Stability against breakup of charges (−2, −1, +3, −1) of masses (10, 5, 3, 1) in a plane

Four point charges move in a continuous plane, with H = Σ pᵢ²/2mᵢ + Σᵢ<ⱼ qᵢqⱼ/rᵢⱼ and ħ = 1. Particles 1 to 4 have charges −2, −1, +3, −1 and masses 10, 5, 3, 1. E is the bottom of the spectrum, at zero total momentum. Labels such as 13 name groups of particles. Is there a bound state, and by how much?

All bounds are rounded outwards (lower ones down, upper ones up). Percentages come from the printed numbers and, except the first trial function's, are rounded down.

By the HVZ theorem the continuum starts at the lowest breakup into two fragments. A trial energy proves binding only against lower bounds on those. A fragment with no attraction counts as 0, and a pair with attraction −g/r and ν = 1/mᵢ + 1/mⱼ has −2g²/ν. Triples are bounded below by a verified local energy (Barta) or by their pairs. Upper bounds come from Gaussians or from their own breakups. Rounded outwards:
13: g = 6, ν = 13/30, energy [−166.1539, −166.1538]
23: g = 3, ν = 8/15, energy −33.75
34: g = 3, ν = 4/3, energy −13.5
123: [−175.3575, −174.2795], at least 4.8% below its pair 13
134: [−169.0279, −168.0790], at least 1.1% below its pair 13
234: [−41.3146, −41.1592], at least 21% below its pair 23

The breakups are:
fragments | their charges | energy
123 + 4 | 0, −1 | [−175.3575, −174.2795]
134 + 2 | 0, −1 | [−169.0279, −168.0790]
13 + 24 | +1, −2 | [−166.1539, −166.1538]
234 + 1 | +1, −2 | [−41.3146, −41.1592]
14 + 23 | −3, +2 | −33.75
12 + 34 | −3, +2 | −13.5
124 + 3 | −4, +3 | 0
The lowest is 123 + 4.

A first trial function is exp(−Σ aᵢⱼrᵢⱼ²), with a₁₃ = 300, a₂₃ = 6.2, a₃₄ = 0.054 and the rest zero. Its kinetic energy is Σaν ≈ (300 × 13/30 + 6.2 × 8/15 + 0.054 × 4/3) ≈ 133.4. Each ⟨1/r⟩ is √(2π/Ω), where Ω is the pair's resistance in a network of conductances aᵢⱼ: Ω₁₂ = 0.1646, Ω₁₃ = 0.003333, Ω₁₄ = 18.52, Ω₂₃ = 0.1613, Ω₂₄ = 18.68, Ω₃₄ = 18.52. The potential energy is 2 × 6.178 − 6 × 43.42 + 2 × 0.5825 − 3 × 6.241 + 0.5800 − 3 × 0.5825 ≈ −266.9. The total, about −133.5, is 24% short of −175.3575.

Sums of such Gaussians, with every aᵢⱼ locally optimized as a random search adds terms, under a growing cap on their widths, give in ball arithmetic the upper bounds U. Margins are relative, and rounded down.
Gaussians | U | margin below −175.3575 | below −174.2795 (no proof) | seconds
1 | −135.70 | −22.7% | −22.2% | 0.06
3 | −169.10 | −3.57% | −2.98% | 0.2
8 | −173.09 | −1.30% | −0.683% | 0.7
20 | −174.2062 | −0.657% | −0.0421% | 1.6
60 | −174.2822 | −0.614% | 0.00154% | 3.8
200 | −174.2833 | −0.613% | 0.00218% | 11

The best U is 0.0038 below the fragments' own upper bound, but two upper bounds prove nothing. Binding stays unproved until 123 + 4 can be shown to lie above −174.2833. A separate splitting of H into triples gives E ≥ −176.04, so the binding energy is at most 1.77.

In the last trial state (⟨1/r⟩ is rounded so as to raise the energy, and ⟨r⟩ is uncertified):
pairs | qᵢqⱼ | ⟨1/r⟩ | ⟨r⟩ | ⟨r⟩ of the pair alone
12 | +2 | 13.045 | 0.135 | –
13 | −6 | 55.014 | 0.0364 | 0.0361
14 | +2 | 0.089800 | 17.9 | –
23 | −3 | 14.856 | 0.134 | 0.0889
24 | +1 | 0.089400 | 17.9 | –
34 | −3 | 0.089878 | 17.9 | 0.222